Ising network of six spins with a uniform cavity mode

With Pauli matrices X, Y, Z, and no cut-off on the quanta, whose energy is the unit,
H = h + a†a + gV(a + a†), g = 0.2,
h = X₁ + X₂ + X₃ + X₄ + X₅ + X₆ + 0.5(Z₁Z₂ + Z₂Z₃ + Z₂Z₅ + Z₃Z₄ + Z₃Z₆ + Z₄Z₅ + Z₅Z₆),
V = X₁ + X₂ + X₃ + X₄ + X₅ + X₆.
Enclose the lowest energy E.

Bounds are rounded outwards (lower ones down, upper ones up). Gaps come from the printed numbers.

h has the lowest level −6.513. With |A|² = A†A, dropping |a + gV|² leaves h − 0.04V² ≥ −7.807, where
V² = 6 + 2(X₁X₂ + X₁X₃ + X₁X₄ + X₁X₅ + X₁X₆ + X₂X₃ + X₂X₄ + X₂X₅ + X₂X₆ + X₃X₄ + X₃X₅ + X₃X₆ + X₄X₅ + X₄X₆ + X₅X₆).
The bound ignores the commutators
C = [h, V] = i(Y₁Z₂ + Z₁Y₂ + Y₂Z₃ + Z₂Y₃ + Y₂Z₅ + Z₂Y₅ + Y₃Z₄ + Z₃Y₄ + Y₃Z₆ + Z₃Y₆ + Y₄Z₅ + Z₄Y₅ + Y₅Z₆ + Z₅Y₆),
D = [V, C] = 4(Y₁Y₂ − Z₁Z₂ + Y₂Y₃ − Z₂Z₃ + Y₂Y₅ − Z₂Z₅ + Y₃Y₄ − Z₃Z₄ + Y₃Y₆ − Z₃Z₆ + Y₄Y₅ − Z₄Z₅ + Y₅Y₆ − Z₅Z₆),
C†C = 14 + 2(X₁X₂ + Y₁Y₃ + Z₁Z₃ + Y₁Y₅ + Z₁Z₅ + X₂X₃ + X₂X₅ + X₃X₄ + X₃X₆ + X₄X₅ + X₅X₆) + 4(Y₂Y₄ + Z₂Z₄ + Y₂Y₆ + Z₂Z₆ + Y₄Y₆ + Z₄Z₆) + 6(Y₃Y₅ + Z₃Z₅) + 2(Y₁Z₂Y₃Z₄ + Y₁Z₂Z₃Y₄ + Z₁Y₂Y₃Z₄ + Z₁Y₂Z₃Y₄ + Y₁Z₂Y₃Z₆ + Y₁Z₂Z₃Y₆ + Z₁Y₂Y₃Z₆ + Z₁Y₂Z₃Y₆ + Y₁Z₂Y₄Z₅ + Y₁Z₂Z₄Y₅ + Z₁Y₂Y₄Z₅ + Z₁Y₂Z₄Y₅ + Y₁Z₂Y₅Z₆ + Y₁Z₂Z₅Y₆ + Z₁Y₂Y₅Z₆ + Z₁Y₂Z₅Y₆ + Y₂Y₃Z₄Z₅ + Y₂Z₃Z₄Y₅ + Z₂Y₃Y₄Z₅ + Z₂Z₃Y₄Y₅ + Y₂Y₃Z₅Z₆ + Y₂Z₃Y₅Z₆ + Z₂Y₃Z₅Y₆ + Z₂Z₃Y₅Y₆ + Y₃Y₄Z₅Z₆ + Y₃Z₄Z₅Y₆ + Z₃Y₄Y₅Z₆ + Z₃Z₄Y₅Y₆) + 4(Y₂Z₃Y₄Z₅ + Z₂Y₃Z₄Y₅ + Y₂Z₃Z₅Y₆ + Z₂Y₃Y₅Z₆ + Y₃Z₄Y₅Z₆ + Z₃Y₄Z₅Y₆).

Eigenstates have ⟨[H, Va]⟩ = ⟨(C − V)a − gV²⟩ = 0. Adding cg times this and its adjoint turns the square into |a + g(1 − c)V − gcC|², and leaves h − g²[(1 + c²)V² − c(1 − c)D + c²C†C]. Its lowest level, a lower bound on E for any c, is at least −7.796 at c = 0.03, −7.792 at 0.05, −7.792 at 0.1, −7.807 at 0.15 and −7.837 at 0.2 (near the best of eleven values tried, 20 ms in all). For c = 0.1 the operator is
h − 0.0404V² + 0.0036D − 0.0004C†C.

The adiabatic bound works with the coordinate q = (a + a†)/2 instead. The zero-point energy of an oscillator of frequency κ gives a†a ≥ (1 − κ²)q² − (1 − κ)/2, and what is left can be minimized at each q. The lowest level of h + 0.4qV is concave in q, so it lies above its chords, and its slope is at most 2.4 in size. At q = −1.4, −1.2, …, 1.4 it is at least −4.085, −4.326, −4.612, −4.938, −5.298, −5.685, −6.092, −6.513, −6.945, −7.386, −7.833, −8.285, −8.74, −9.199, −9.661. With κ = 0.2 the worst piece is −6.445 − 2.295q + 0.96q² − 0.4, at q ≈ 1.195, so E ≥ −8.217. A finer and wider grid gives −8.217 at κ = 0.2, and a coherent state at q = 1.15 gives E ≤ −7.761.

Ritz gives −7.217 with 1 quantum, −7.531 with 2, −7.736 with 4 and −7.768564 with 8. From below, E ≥ x if every 64×64 pivot Fₙ = h + n − x − (n + 1)g²VFₙ₊₁⁻¹V is positive, where a completed square shows Fₙ ≥ n/2 for large n. With that and Ritz at 21 quanta, E is in [−7.7686442, −7.7686441] (0.1 s). Relative to the shift from h's level (≈ 1.26) the gaps are 3.0% (square), 1.9% (commutator) and 36% (adiabatic).

uncertified means | h | V² | D | C†C
lowest level at c = 0 | −6.47 | 33.39 | 11.43 | 27.83
at c = 0.1 | −6.46 | 33.67 | 10.80 | 27.92
Ritz state, with ⟨a†a⟩ ≈ 1.3 | −6.44 | 33.85 | 10.32 | 28.12

As g varies, with the lower bounds on the left:
g | square | commutator (c) | adiabatic (κ) | E | coherent state
0.05 | −6.591 | −6.589 (0.1) | −6.804 (0.75) | [−6.586, −6.585] | −6.584
0.1 | −6.827 | −6.820 (0.1) | −7.159 (0.5) | [−6.812, −6.811] | −6.806
0.15 | −7.229 | −7.217 (0.1) | −7.616 (0.3) | [−7.202, −7.201] | −7.194
0.2 | −7.807 | −7.792 (0.1) | −8.217 (0.2) | [−7.769, −7.768] | −7.761
0.3 | −9.512 | −9.490 (0.05) | −9.942 (0.1) | [−9.466, −9.465] | −9.458
0.4 | −11.960 | −11.940 (0.05) | −12.403 (0.05) | [−11.917, −11.916] | −11.912